A Delsarte–Yudin test of the axes through an eigenspace embedding of the Coxeter graph as a ground state of 1/r on ℝP⁷

N = 28 undirected axes in ℝ⁸ act as classical particles. Two at an angle θ have the distance r = sin θ. The energy E sums 1/r over all 378 pairs, and E₀ is its minimum. The candidate is the axes through the vertices of the Coxeter graph, which is distance-regular with intersection array {3, 2, 2, 1; 1, 1, 1, 2}, projected on the eigenspace 2 of its adjacency matrix and normalized.

Bounds are rounded outwards (lower ones down, upper ones up). Unlike other decimals, differences from a bound (also as percentages) use its printed value.

A vertex has 3, 6, 12, 6 others at graph distances 1, 2, 3, 4. The eigenvalue equation for the inner products t_i at distance i reads 3t₁ = 2, 1 + 2t₂ = 2t₁, t₁ + 2t₃ = 2t₂, t₂ + t₃ + t₄ = 2t₃, so they are 2/3, 1/6, −1/6, −1/3. Their squares sum to 7/2 over all vertices, which confirms the dimension 28/(7/2) = 8. For axes these inner products are squared.

With t = cos²θ, a pair has f(t) = 1/(1 − t)^(1/2). The zonal polynomials of ℝP⁷ are P₁ = (8t − 1)/7, P₂ = (40t² − 20t + 1)/21, P₃ = (896t³ − 840t² + 180t − 5)/231, P₄ = (3840t⁴ − 5376t³ + 2240t² − 280t + 5)/429, P₅ = (22528t⁵ − 42240t⁴ + 26880t³ − 6720t² + 560t − 7)/1001, … Decimals are calculated from unrounded values, and then rounded.
t | partners n | f | P₁ | P₂ | P₃ | P₄ | P₅
1/36 | 18 | 1.014185 | −1/9 | 11/486 | −131/48114 | −2542/938223 | 33082/8444007
1/9 | 6 | 1.06066 | −1/63 | −59/1701 | 4271/168399 | −1043/85293 | 0.0030721
4/9 | 3 | 1.341641 | 23/63 | 1/1701 | −8941/168399 | 1943/938223 | 0.016831
So E/N = ½ Σ n f = 14.32211. The candidate's structure factors S_k = 1 + Σ n P_k are S₁ = 0, S₂ = 227/189, S₃ = 841/891, S₄ = 92162/104247, S₅ = 1.1394, so it's a 1-design. Any configuration's S_k are sums of squares, and for h = Σ c_k P_k,
2E/N = 28c₀ − h(1) + Σ n (f − h) + Σ_(k≥1) c_k S_k.
A bound needs h ≤ f and c₁, c₂, … ≥ 0.

Interpolating f at its own 1/36, 1/36, 1/9, 1/9, 4/9, 4/9 gives Newton coefficients 1.014185, 0.5215809, 0.4334386, 0.4032967, 0.5983175, 0.9333199, and h = 1.085782 + 0.7570915 P₁ + 0.6183733 P₂ + 0.4141464 P₃ + 0.1870427 P₄ + 0.04147076 P₅. It proves E₀/N ≥ 13.648, and misses the candidate by (c₂S₂ + c₃S₃ + c₄S₄ + c₅S₅)/2 ≈ 0.67.

With S₁ = 0 the 27 partners have the mean t = 5/54, so Jensen's inequality suggests a tangent there. At t = 5/54, f = 1.049781 and f′ = 0.5784509, so the tangent is h = 1.068527 + 0.5061446 P₁. The slack f − h = (t − 5/54)² f⁽²⁾(ξ)/2 is nonnegative, like every derivative of f. Hence E₀/N ≥ (28c₀ − h(1))/2 ≈ (28 × 1.068527 − 1.574672)/2, and
14.172 ≤ E₀/N ≤ 14.323.

These bounds differ by 0.151, which is 44% of the 0.346 saved over random positions. Of the slack, 11.4% comes from t = 1/36, 0.3% from t = 1/9 and 88.3% from t = 4/9. The candidate is not a ground state: numerical descent reaches a verified E/N ≤ 14.181, which is below the candidate's E/N by 0.141, or 93% of the gap. So 14.172 ≤ E₀/N ≤ 14.181.